Effective mass along ∇y from the ground state's density, in an orthorhombic lattice with space group Pban

In the infinite continuum, H = −∇² + (∇²√ρ)/√ρ has ground state √ρ, where

ρ = 1 − 0.5 C₁ + 0.35 C₂ − 0.7 C₃
C₁ = cos z
C₂ = sin x sin y
C₃ = sin 2x cos y sin z

The coordinates are the phases of the reciprocal basis vectors, in which ∇² = ∂x² + 1.5∂y² + 2∂z². For small k along ∇y the lowest band is φ|k|². Bound φ = m/m*, which is also a mean-field condensate's superfluid fraction at this density.

Bounds are rounded outwards (lower ones down, upper ones up). Percentages come from the printed numbers.

For periodic u, the state √ρ exp(iκ(y + u)) has energy κ²J, where J = ⟨ρ|∇(y + u)|²⟩ is a mean over the cell. The best u is exact to order κ², so φ = min J/1.5. Subdividing the cell proves 0.08 ≤ ρ ≤ 1.92, so φ ≥ 0.08. By Cauchy–Schwarz, any conserved current also gives a lower bound. A uniform one gives φ ≥ 1/⟨1/ρ⟩ ≥ 0.69, and straight streamlines (Leggett) the mean of each line's harmonic mean, φ ≥ 0.88. At fixed y, ρ averages to 1, so no u(y) improves on φ ≤ 1.

Any u has a residual r = ∇·ρ∇(y + u), and correcting it would lower J by exactly ⟨r (−∇·ρ∇)⁻¹ r⟩. Replacing ρ there by its extremes puts the minimum between J − R/0.08 and J − R/1.92, where R = ⟨r (−∇²)⁻¹ r⟩. These 13 waves are needed, with −∇²f = tf:

wave | t | mean square
f₁ = sin x cos y | 2.5 | 1/4
f₂ = sin 2x sin y sin z | 7.5 | 1/8
f₃ = cos x sin z | 3 | 1/4
f₄ = sin x cos y cos z | 4.5 | 1/8
f₅ = sin 2y | 6 | 1/2
f₆ = cos x cos 2y sin z | 9 | 1/8
f₇ = cos 2x sin 2y | 10 | 1/4
f₈ = cos 3x sin z | 11 | 1/4
f₉ = sin 2x sin y sin 2z | 13.5 | 1/8
f₁₀ = sin 2y cos 2z | 14 | 1/4
f₁₁ = cos 3x cos 2y sin z | 17 | 1/8
f₁₂ = cos 4x sin 2y | 22 | 1/4
f₁₃ = cos 4x sin 2y cos 2z | 30 | 1/8

∇y·∇C₁ = 0, ∇y·∇C₂ = 1.5 f₁ and ∇y·∇C₃ = −1.5 f₂. So u = 0 has r = 0.525 f₁ + 1.05 f₂ and R = 0.525²×(1/4)/2.5 + 1.05²×(1/8)/7.5 ≈ 0.04594, giving 0.617 ≤ φ ≤ 0.985, which gains nothing from below. Next vary u in f₁ and f₂.

−∇·(C₁∇f₁) = (5/2) f₄
−∇·(C₂∇f₁) = (3/4) f₅ − (5/4) f₇
−∇·(C₃∇f₁) = −(1/4) f₃ + (1/2) f₆ − (3/4) f₈ − (3/2) f₁₁
−∇·(C₁∇f₂) = (19/4) f₉
−∇·(C₂∇f₂) = f₃ − (7/4) f₆ − 2 f₈ + (11/4) f₁₁
−∇·(C₃∇f₂) = (3/8) f₅ − (7/8) f₁₀ − (11/8) f₁₂ + (15/8) f₁₃

With coefficients c₁ and c₂, J = 1.5 − 0.2625 c₁ − 0.2625 c₂ + 0.625 c₁² + 0.9375 c₂². Near its minimum, u = 0.21 f₁ + 0.14 f₂ has J ≈ 1.4541 and
r = −0.08575 f₃ + 0.2625 f₄ − 0.018375 f₅ + 0.15925 f₆ + 0.091875 f₇ − 0.01225 f₈ + 0.3325 f₉ − 0.08575 f₁₀ − 0.35525 f₁₁ − 0.13475 f₁₂ + 0.18375 f₁₃.
Then R ≈ 0.00555 (its largest parts being 34% from f₄, 18% from f₉ and 17% from f₁₁), so 0.923 ≤ φ ≤ 0.968. The best u has the symmetry of ∇y·∇ρ, and all such waves up to a cutoff give:

symmetrized waves in u | J/1.5 ≤ | φ ≥ | φ ≤ | width/(1 − φ) | time
5 with t ≤ 7.5 | 0.968 | 0.937 | 0.967 | 83% | 0.9 ms
11 with t ≤ 10.5 | 0.967 | 0.942 | 0.966 | 67% | 0.9 ms
26 with t ≤ 19.5 | 0.9651 | 0.9565 | 0.9648 | 23% | 0.9 ms
59 with t ≤ 33 | 0.9643 | 0.9623 | 0.9642 | 5.3% | 1 ms
132 with t ≤ 57 | 0.96405 | 0.96367 | 0.96404 | 1.0% | 2 ms
291 with t ≤ 98 | 0.964003 | 0.963949 | 0.964001 | 0.14% | 6 ms
476 with t ≤ 135.5 | 0.963996 | 0.963980 | 0.963996 | 0.044% | 27 ms

So 1.037348 ≤ m*/m ≤ 1.037366. Second order in ρ − 1 gives 1 − 0.04594/1.5, which is provably too high, by about 15% of 1 − φ. Along ∇x, φ lies in [0.9474, 0.9475], so that direction is heavier. Along ∇z, φ lies in [0.8362, 0.8363], so that direction is heavier.

Changing the modulation gives:

ρ | second order | certified φ
1 − 0.25 C₁ + 0.175 C₂ − 0.35 C₃ | 0.9923 | [0.9920, 0.9921]
1 + 0.35 C₂ − 0.7 C₃ | 0.9694 | [0.9673, 0.9674]
1 − 0.5 C₁ − 0.7 C₃ | 0.9878 | [0.9863, 0.9864]
1 − 0.5 C₁ + 0.35 C₂ | 0.9816 | [0.9795, 0.9796]